Exactly solvable pieces for the spin-2 Heisenberg model on the Pt₃O₄ net

Spins 2 sit on the infinite Pt₃O₄ net (four- and three-coordinated sites). Its 3D cell has 14 sites (A1 to A6, B1 to B8), and B2(0,1,0) is B2 shifted by (0,1,0) cells. Each cell's 24 bonds are equivalent, with J = 1: A1–B1, A1–B2, A1–B3, A1–B4, A2–B2(0,1,0), A2–B3, A2–B6, A2–B8(0,1,0), A3–B1(0,−1,0), A3–B4, A3–B5, A3–B7, A4–B5, A4–B6, A4–B7(0,1,0), A4–B8, A5–B2, A5–B4(0,0,1), A5–B5(1,0,1), A5–B8(1,0,0), A6–B1, A6–B3(0,0,−1), A6–B6(1,0,−1), A6–B7(1,1,0).
H = Σ J Sᵢ·Sⱼ counts each bond once, with ħ = 1. Bound the ground-state energy per site, e.

Decimal bounds are rounded outwards (lower ones down, upper ones up). Gaps and percentages come from the printed numbers.

Let c be the mean of ⟨S·S⟩ over the bonds. There are 12/7 bonds per site, so e = (12/7)c. An operator inequality on a small piece, averaged over its symmetry copies, constrains c in any state. Minimizing e under such constraints gives a lower bound. A piece's sites are numbered as listed, and a sum of spins shares its letter with its quantum number.

Single bonds allow −6 ≤ c ≤ 4, so e ≥ −72/7, with the optimum c = −6.

Stars.
(a) On the four-arm star {A1, B1, B2, B3, B4}, K = S₂+S₃+S₄+S₅ and T = S₁+K give S₁·K = (1/2)T(T+1) − (1/2)K(K+1) − 3, with minimum −18 at (K, T) = (8, 6) (next −16 at (7, 5), then −14 at (6, 4)). Its four bonds give 4c ≥ −18, which the last optimum's −24 violates.
By (a), e = (3/7)(4c) ≥ −54/7, now at c = −9/2.

Trial states give upper bounds.
Put B1, B2, B3, B4, B5, B6, B7 and B8 down and A1, A2, A3, A4, A5 and A6 up in every cell. Then 24 of 24 bonds are antiparallel, so c = −4 and e ≤ −48/7 < −6.8571.
On each antiparallel bond, with i up and j down, now apply exp(−2iθ SˣᵢSʸⱼ), and write s = sin θ, u = cos θ. These gates commute, and a partner of spin S shortens a site's mean spin by u^(2S). Summing 2S over a site's partners gives m = 16 (A1, A2, A3, A4, A5, A6) and 12 (B1, B2, B3, B4, B5, B6, B7, B8). With g = uᵐ⁻¹, a gated bond's ⟨S·S⟩ is multiplied by gᵢgⱼ + s(gᵢ + gⱼ):
  c = −4u²⁶ − 4su¹¹ − 4su¹⁵
At s = 0.07, c ≈ −4.2950 and e ≤ −7.3628.

Each row keeps the pieces above it, except in the last column. Gaps run from the exact fractions above to the −7.3628 of the gated state, relative to its magnitude.
pieces added | inequalities kept for these pieces (the strongest for each left side) | e ≥ | gap | e ≥ from these and single bonds
single bonds | 2 | −10.2858 | 40% | −10.2858
stars | 1 | −7.7143 | 4.8% | −7.7143

So −7.7143 ≤ e ≤ −7.3628.